Temple's bound with a proved gap for an 11-site piece of the triangular lattice in the Hubbard model

The sites, with one orbital each, lie on a triangular grid:

 1       2   3
   4   5   6   7
     8   9
  10  11

The 18 nearest-neighbour bonds are 2–3, 4–5–6–7, 8–9, 10–11, 1–4, 2–5, 2–6, 3–6, 3–7, 4–8, 5–8, 5–9, 6–9, 8–10, 8–11 and 9–11. The Hamiltonian is H = −t Σ hᵢⱼ + U Σ nᵢ↑nᵢ↓, where hᵢⱼ = Σσ (c†ᵢσ cⱼσ + h.c.) hops along a bond. Here t = −1 and U = 3, so energies are in units of |t|.

With four electrons and total spin 0, this finite lattice model has 1,210 multiplets, with energies E₀ ≤ E₁ ≤ …. We bound E₀ from both sides, using only products of the Hamiltonian with vectors.

Bounds are rounded outwards: lower ones (including Temple's ρ) down, and upper ones (the mean energies) up. Differences and percentages come from the printed numbers.

Temple's inequality says that a state with mean energy m and variance σ² gives E₀ ≥ m − σ²/(ρ − m), provided that m < ρ ≤ E₁. It follows from ⟨(H − E₀)(H − ρ)⟩ ≥ 0. A Ritz value for E₁ is an upper bound, so it can't serve as ρ. But the repulsion is positive, so no level Eⱼ falls as U grows, and at U = 0 all are known. The one-electron levels are −2.1167, −1.9191, −1.6180, −1.3449, −0.8946, −0.3524, 0.0977, 0.6180, 1.2733, 2.4574 and 3.7992. Listing their occupations from the lowest up, the free singlets begin:

level | occupations | energy
E₀ | 22 | −8.0716
E₁ | 211 | −7.7705
E₂ | 121 | −7.5729
E₃ | 2101 | −7.4974
E₄ | 202 | −7.4694
E₅ | 1201 | −7.2998
E₆ | 112 | −7.2718
E₇ | 2011 | −7.1963
E₈ | 022 | −7.0742
E₉ | 21001 | −7.0471
E₁₀–E₁₁ | 1111 | −6.9987
E₁₂ | 2002 | −6.9232
E₁₃ | 12001 | −6.8495
E₁₄ | 0211 | −6.8011
E₁₅ | 20101 | −6.7460
E₁₆ | 1102 | −6.7256
E₁₇ | 1021 | −6.6976
E₁₈–E₁₉ | 11101 | −6.5484

The free E₁ gives ρ = −7.771, but at U = 3 the best trial state has m = −7.2099528, which is above it. So start from E₁₈ ≥ −6.549 and raise U in steps, with the start and the steps planned from the numerical low spectrum up to the final U. Eⱼ ≥ x means that at most j levels lie below x, so finding i of them in a window under x leaves at most j − i below the window, there and at all larger U. Residuals verify each value to 10⁻⁴ (0.04 s in all, without the planning).

U | known | eigenvalues found below that | conclusion
0.3 | E₁₈ ≥ −6.549 | −6.5645, −6.5940, −6.6282, −6.6594, −6.7026, −6.7921, −6.8720, −6.8743, −6.9119, −6.9181 | E₈ ≥ −6.919
0.75 | E₈ ≥ −6.919 | −6.9331, −6.9390, −6.9898 | E₅ ≥ −6.990
1.2 | E₅ ≥ −6.990 | −6.9984, −7.0552 | E₃ ≥ −7.056
1.7 | E₃ ≥ −7.056 | −7.0660 | E₂ ≥ −7.067
2.4 | E₂ ≥ −7.067 | −7.0714 | E₁ ≥ −7.072

So ρ = −7.072 is valid at U = 3, whereas such a chain from E₁₅ or E₁₇ is estimated to end near −7.24 or −7.26. The trial states are Lanczos vectors grown from the free ground singlet, which has Σ⟨nᵢ↑nᵢ↓⟩ = 0.0010 + 0.0357 + 0.0156 + 0.0189 + 0.2019 + 0.0789 + 0.0018 + 0.0821 + 0.0893 + 0.0094 + 0.0039 = 0.5385, and so m ≈ −8.0716 + 3×0.5385. The tridiagonal matrix begins with −6.46, −0.21, 2.21, 3.35, 4.64 on its diagonal and 1.80, 3.83, 5.12, 5.53 beside it. Lehmann's bound is Temple's for the vector of the same Krylov space that makes it highest. Widths are shares of the 0.754 that m gains in all.

Lanczos steps | m ≥ E₀ | σ² | ρ − m | Temple | width | Lehmann | width
0 | −6.456 | 3.22 | −0.616 | no bound | – | no bound | –
1 | −6.935 | 0.976 | −0.137 | no bound | – | no bound | –
2 | −7.067 | 0.455 | −0.005 | no bound | – | no bound | –
3 | −7.1311 | 0.270 | 0.0591 | −11.7 | 606% | −10.2 | 407%
4 | −7.16629 | 0.137 | 0.09429 | −8.62 | 193% | −8.01 | 112%
6 | −7.194 | 0.0406 | 0.122 | −7.53 | 45% | −7.36 | 22%
8 | −7.2043 | 0.0134 | 0.1323 | −7.31 | 14% | −7.249 | 5.9%
10 | −7.207 | 0.00478 | 0.135 | −7.243 | 4.8% | −7.222 | 2.0%
12 | −7.2088 | 0.00202 | 0.1368 | −7.224 | 2.0% | −7.2140 | 0.69%
15 | −7.2096 | 0.000671 | 0.1376 | −7.2145 | 0.65% | −7.2110 | 0.19%
20 | −7.20991 | 0.000104 | 0.13791 | −7.21067 | 0.10% | −7.21012 | 0.028%
25 | −7.2099528 | 0.0000077 | 0.1379528 | −7.210009 | 0.0075% | −7.209973 | 0.0027%

Taking E₀ ≈ −7.2099528, after eight steps the upper bound is off by 0.0057 and Temple's by 0.10. The inequality allows the admixed states to sit at ρ, 0.138 above E₀, while their typical excitation energy σ²/(m − E₀) is 0.0134/0.0057 ≈ 2.4. The numerical E₁ ≈ −6.992 in place of ρ would narrow Temple's last bracket by a factor of 1.58. Temple's last bound is −7.210009, and Lehmann's best gives −7.209973 ≤ E₀ ≤ −7.2099528. This singlet is nondegenerate, with the next at least 0.1379528 higher.